He₂³⁺ at a bond length of 25, lowest δg state: a moment bootstrap for the energy, and which identities to add

An electron moves around two fixed nuclei on the z axis: A, of charge 2, at z = −12.5, and B, of charge 2, at z = 12.5. Its distances are a from A and b from B. E is the lowest level with angular momentum 2 about the z axis. In atomic units, without the constant Coulomb energy between A and B,
  H = −∇²/2 + V, with V = −2/a − 2/b.
A large variational calculation gives E ≈ −0.301513 (computed), and the continuum for this symmetry starts at 0. The task is to prove a lower bound without a basis set.

Use the prolate spheroidal coordinates λ = (a + b)/25 and μ = (a − b)/25, and let p = λ² − μ², so that λ ≥ 1, −1 ≤ μ ≤ 1 and V = −8λ/(25p). The lowest state is unique and has no nodes beyond those that its symmetry forces, so it is χ times a function of λ and μ that is even in μ, where χ = (x + iy)². As ∇²χ = 0, ∇²(χf) = χΔf, where Δf = ∇²f + 2∇χ·∇f/χ. Then
  |∇λ|² = 4(λ² − 1)/(625p), |∇μ|² = 4(1 − μ²)/(625p), ∇λ·∇μ = 0, Δλ = 24λ/(625p), Δμ = −24μ/(625p).

Let ψ be the lowest state, ⟨X⟩ the mean of X with weight |ψ|², and g = ∇ ln(ψ/χ). For any function f, ⟨f(H − E)⟩ = 0, which after integrating by parts reads
  ⟨f|g|²/2 + f(V − E) − Δf/4⟩ = 0.
For any vector field Y, integrating by parts gives
  ⟨Y·g + div Y/2⟩ = 0,
where div includes the weight |χ|², so that div(h∇v) = ∇h·∇v + hΔv. Here Y and ∇f must stay bounded near the charges, have no jumps, and grow at most like a power, so that no boundary term is left. The bootstrap keeps a few of these identities, forgets that they come from a wave function, and allows any probability distribution of the configuration and of g that satisfies them. The bound is the lowest energy of any allowed distribution. An identity that this distribution already satisfies can't improve it alone. One that it violates may not either, if other distributions tie with it. To prove a bound, add the identities with multipliers, so that f and Y become sums. Completing the square in g gives
  ⟨f(V − E) − Δf/4 + div Y/2 − |Y|²/(2f)⟩ ≤ 0, provided that f ≥ 0.
So if the function in these brackets is nowhere negative with E₀ in place of E, then (E − E₀)⟨f⟩ ≥ 0, and E ≥ E₀. “Proved” means that this was verified rigorously for all configurations by Bernstein subdivision. Proved bounds are rounded down, and the gaps and their percentages come from the bounds and E as printed. Limits are for ε → 0⁺, and a vanishing probability can still add to a mean that is large there. The distributions are rounded, so they meet even the kept identities only to within about 3% of their terms.

Each round scans a list of 22 simple identities for single additions, taking each f with its matching Y. It also looks for groups, by adding all the identities up to some degree and, if they gain, dropping the least useful in turn. It sets aside additions that gain too little, are numerically doubtful, or would bring more than 6 new identities or 17 in all. Of the rest it keeps the one with the largest estimate of ln(old gap/new gap)/(n + 1), even if another has a better bound. Here n is the number of identities added, and the gap is to the computed E. Any other additions shown are picked afterwards, and only if their bounds are worse and don't nearly tie. The tests on the distributions also come afterwards, and play no part in the choice.

Start with (1) and (2):
  (1) f = 1: ⟨|g|²⟩/2 − 8⟨λ/p⟩/25 − E = 0.
  (2) Y = ∇λ: ⟨∇λ·g⟩ + 12⟨λ/p⟩/625 = 0.
With f = 1 and Y = 16.7∇λ, E ≥ −0.9 is proved, which leaves a gap of 0.60 to the computed E.
The allowed distribution with the lowest energy is about this one (computed), which no wave function has:
  probability 1 at λ = 1.5, μ = 1 (on the axis, 6.3 from B), with g = −16.7∇λ
  probability 8.7ε at λ = 1 + ε, μ = 1 (at B), with g = −16.7∇λ

Round 1. Some of the candidate identities, tested on this distribution with E = −0.9:
  (3) Y = μ∇μ: ⟨μ∇μ·g⟩ + 2⟨1/p⟩/625 − 14⟨μ²/p⟩/625 = 0.
    Here the left side is 0 + 0.016 − 0.115 ≈ −0.099.
  (4) f = λ: ⟨λ|g|²⟩/2 − 6⟨λ/p⟩/625 − 8⟨λ²/p⟩/25 − E⟨λ⟩ = 0.
    Here the left side is 1.34 − 0.05 − 1.97 + 1.35 ≈ 0.67.
  (5) Y = λ∇λ: ⟨λ∇λ·g⟩ + 14⟨λ²/p⟩/625 − 2⟨1/p⟩/625 = 0.
    Here the left side is −0.160 + 0.138 − 0.016 ≈ −0.038.
Adding identities to those kept so far would give (computed):
  (3): E ≥ −0.31
  (4) and (5): no gain (meaning under about 1% of what is left to gain)
Keep (3). With f = 1 and Y = 8.8∇λ − 9.2μ∇μ, E ≥ −0.3144 is proved, which leaves a gap of 0.013.
The allowed distribution with the lowest energy is about this one (computed), which no wave function has:
  probability 1 at λ = 1.184, μ = 0.84 (4.3 from B), with g = −8.8∇λ + 7.73∇μ

Round 2. Some of the candidate identities, tested on this distribution with E = −0.3144:
  (6) Y = λμ∇μ: ⟨λμ∇μ·g⟩ + 2⟨λ/p⟩/625 − 14⟨λμ²/p⟩/625 = 0.
    Here the left side is 0.0208 + 0.0054 − 0.0269 ≈ −0.0007.
  (7) Y = μ³∇μ: ⟨μ³∇μ·g⟩ + 6⟨μ²/p⟩/625 − 18⟨μ⁴/p⟩/625 = 0.
    Here the left side is 0.0124 + 0.0097 − 0.0206 ≈ 0.0015.
  (8) f = λ²: ⟨λ²|g|²⟩/2 + 2⟨1/p⟩/625 − 14⟨λ²/p⟩/625 − 8⟨λ³/p⟩/25 − E⟨λ²⟩ = 0.
    Here the left side is 0.314 + 0.005 − 0.045 − 0.763 + 0.441 ≈ −0.048.
  (9) Y = λ²∇λ: ⟨λ²∇λ·g⟩ + 16⟨λ³/p⟩/625 − 4⟨λ/p⟩/625 = 0.
    Here the left side is −0.0456 + 0.0610 − 0.0109 ≈ 0.0045.
Adding identities to those kept so far would give (computed):
  (6): no gain
  (7): E ≥ −0.3061
  (8) and (9): E ≥ −0.3139
Keep (7). With f = 1 and Y = 8.7∇λ + (4.5μ³ − 12.6μ)∇μ, E ≥ −0.3062 is proved, which leaves a gap of 0.0047.
The allowed distribution with the lowest energy is about this one (computed), which no wave function has:
  probability 0.901 at λ = 1.187, μ = 0.79 (5.0 from B), with g = −8.7∇λ + 7.74∇μ
  probability 0.099 at λ = 1.19, μ = 1 (on the axis, 2.4 from B), with g = −8.7∇λ + 8.1∇μ

Round 3. Some of the candidate identities, tested on this distribution with E = −0.3062:
  (10) Y = μ²∇λ: ⟨μ²∇λ·g⟩ + 12⟨λμ²/p⟩/625 = 0.
    Here the left side is −0.0218 + 0.0218 ≈ 0.0000.
  (4) as above.
    Here the left side is 0.262 − 0.016 − 0.625 + 0.364 ≈ −0.015.
  (5) as above.
    Here the left side is −0.0376 + 0.0438 − 0.0044 ≈ 0.0018.
  (11) f = μ²: ⟨μ²|g|²⟩/2 − 2⟨1/p⟩/625 + 14⟨μ²/p⟩/625 − 8⟨λμ²/p⟩/25 − E⟨μ²⟩ = 0.
    Here the left side is 0.147 − 0.004 + 0.021 − 0.363 + 0.202 ≈ 0.003.
  (6) as above.
    Here the left side is 0.0200 + 0.0053 − 0.0254 ≈ −0.0001.
Adding identities to those kept so far would give (computed):
  (4) and (5): no gain
  (10) and (11): E ≥ −0.3037
  (6): no gain
Keep (10) and (11). Leaving one of them out would give, for example (computed):
  (10) alone: no gain
  (11) alone: no gain
With f = 1 + 3.5μ² and Y = (8.8 + 30μ²)∇λ + (−20.54μ − 12.7μ³)∇μ, E ≥ −0.3038 is proved, which leaves a gap of 0.0023.
The allowed distribution with the lowest energy is about this one (computed), which no wave function has:
  probability 0.67 at λ = 1.189, μ = 0.72 (5.9 from B), with g = −8.65∇λ + 6.94∇μ
  probability 0.33 at λ = 1.189, μ = 0.92 (3.4 from B), with g = −8.63∇λ + 7.26∇μ

Round 4. Some of the candidate identities, tested on this distribution with E = −0.3038:
  (6) as above.
    Here the left side is 0.0182 + 0.0051 − 0.0234 ≈ −0.0001.
  (12) f = μ⁴: ⟨μ⁴|g|²⟩/2 − 12⟨μ²/p⟩/625 + 36⟨μ⁴/p⟩/625 − 8⟨λμ⁴/p⟩/25 − E⟨μ⁴⟩ = 0.
    Here the left side is 0.087 − 0.017 + 0.036 − 0.235 + 0.127 ≈ −0.002.
  (13) Y = μ⁴∇λ: ⟨μ⁴∇λ·g⟩ + 12⟨λμ⁴/p⟩/625 = 0.
    Here the left side is −0.0141 + 0.0141 ≈ 0.0000.
  (8) as above.
    Here the left side is 0.286 + 0.004 − 0.042 − 0.715 + 0.429 ≈ −0.038.
  (9) as above.
    Here the left side is −0.0430 + 0.0572 − 0.0101 ≈ 0.0041.
  (4) as above.
    Here the left side is 0.240 − 0.015 − 0.602 + 0.361 ≈ −0.016.
  (5) as above.
    Here the left side is −0.0362 + 0.0421 − 0.0043 ≈ 0.0016.
Adding identities to those kept so far would give (computed):
  (6): no gain
  (12) and (13): E ≥ −0.30302
  (8) and (9): E ≥ −0.30364
  (4) and (5): E ≥ −0.30359
Keep (12) and (13). Leaving one of them out would give, for example (computed):
  (13) alone: no gain
  (12) alone: E ≥ −0.30355
With f = 1 + 1.44μ² − 0.9μ⁴ and Y = (8.16 + 14μ² − 9μ⁴)∇λ + (5.8μ³ − 18.87μ)∇μ, E ≥ −0.30305 is proved, which leaves a gap of 0.0015.
The allowed distribution with the lowest energy is about this one (computed), which no wave function has:
  probability 0.55 at λ = 1.19, μ = 0.9 (3.6 from B), with g = −8.63∇λ + 8.09∇μ
  probability 0.45 at λ = 1.189, μ = 0.68 (6.4 from B), with g = −8.63∇λ + 7.47∇μ

Round 5. Some of the candidate identities, tested on this distribution with E = −0.30305:
  (14) f = λμ²: ⟨λμ²|g|²⟩/2 − 2⟨λ/p⟩/625 + 8⟨λμ²/p⟩/625 − 8⟨λ²μ²/p⟩/25 − E⟨λμ²⟩ = 0.
    Here the left side is 0.172 − 0.005 + 0.015 − 0.432 + 0.236 ≈ −0.014.
  (15) Y = λμ²∇λ: ⟨λμ²∇λ·g⟩ + 14⟨λ²μ²/p⟩/625 − 2⟨μ²/p⟩/625 = 0.
    Here the left side is −0.0260 + 0.0302 − 0.0031 ≈ 0.0011.
  (16) f = λ³: ⟨λ³|g|²⟩/2 + 6⟨λ/p⟩/625 − 24⟨λ³/p⟩/625 − 8⟨λ⁴/p⟩/25 − E⟨λ³⟩ = 0.
    Here the left side is 0.367 + 0.016 − 0.089 − 0.885 + 0.510 ≈ −0.081.
  (17) Y = λ³∇λ: ⟨λ³∇λ·g⟩ + 18⟨λ⁴/p⟩/625 − 6⟨λ²/p⟩/625 = 0.
    Here the left side is −0.0533 + 0.0796 − 0.0188 ≈ 0.0075.
  (6) as above.
    Here the left side is 0.0194 + 0.0053 − 0.0254 ≈ −0.0007.
  (8) as above.
    Here the left side is 0.309 + 0.004 − 0.044 − 0.744 + 0.429 ≈ −0.046.
  (9) as above.
    Here the left side is −0.0448 + 0.0595 − 0.0105 ≈ 0.0042.
  (4) as above.
    Here the left side is 0.260 − 0.016 − 0.625 + 0.360 ≈ −0.021.
  (5) as above.
    Here the left side is −0.0377 + 0.0438 − 0.0044 ≈ 0.0017.
Adding identities to those kept so far would give (computed):
  (14) and (15): E ≥ −0.30233
  (16) and (17): E ≥ −0.30299
  (6): no gain
  (8) and (9): E ≥ −0.30279
  (4) and (5): E ≥ −0.30261
Keep (14) and (15). Leaving one of them out would give, for example (computed):
  (14) alone: no gain
With f = 1 + 0.325μ² + 0.926λμ² − 0.9μ⁴ and Y = (8.373 + 5.5μ² + 9λμ² − 12μ⁴)∇λ + (5.9μ³ − 18.786μ)∇μ, E ≥ −0.30235 is proved, which leaves a gap of 0.00084.
The allowed distribution with the lowest energy is about this one (computed), which no wave function has:
  probability 0.519 at λ = 1.194, μ = 0.9 (3.7 from B), with g = −8.71∇λ + 8.04∇μ
  probability 0.42 at λ = 1.173, μ = 0.68 (6.2 from B), with g = −9.06∇λ + 7.48∇μ
  probability 0.037 at λ = 1.682, μ = 0.78 (11 from B), with g = −9.1∇λ + 6.54∇μ
  probability 0.024 at λ = 1, μ = 0.85 (between A and B, 1.9 from B), with g = −8.78∇λ + 8.61∇μ
  probability 0.01ε at λ = 1/ε + 1, μ = 1 (far away, on the axis, on the side of B), with g = −9.72∇λ

Round 6. Some of the candidate identities, tested on this distribution with E = −0.30235:
  (4) as above.
    Here the left side is 0.273 − 0.016 − 0.630 + 0.365 ≈ −0.008.
  (8) as above.
    Here the left side tends to +∞.
  (5) as above.
    Here the left side is −0.0392 + 0.0441 − 0.0045 ≈ 0.0004.
  (9) as above.
    Here the left side tends to −∞.
  (16) as above.
    Here the left side tends to +∞.
  (17) as above.
    Here the left side tends to −∞.
  (6) as above.
    Here the left side is 0.0198 + 0.0053 − 0.0256 ≈ −0.0005.
Adding identities to those kept so far would give (computed):
  (4) and (8): E ≥ −0.30204
  (4) and (5): no gain
  (8) and (9): E ≥ −0.30224
  (16) and (17): E ≥ −0.30220
  (6): E ≥ −0.30223
Keep (4) and (8). Leaving one of them out would give, for example (computed):
  (4) alone: no gain
  (8) alone: E ≥ −0.30224
With f = 1 − 0.18λ + 0.04λ² + 1.035μ² + 0.18λμ² − 0.73μ⁴ and Y = (7.01 + 9.8μ² + 1.6λμ² − 7μ⁴)∇λ + (4.5μ³ − 15.893μ)∇μ, E ≥ −0.30206 is proved, which leaves a gap of 0.00055.
One more round was tried, but did not end in a better proved bound.

With 12 identities, the gap is 0.091% of the first one, and 0.18% of the binding energy.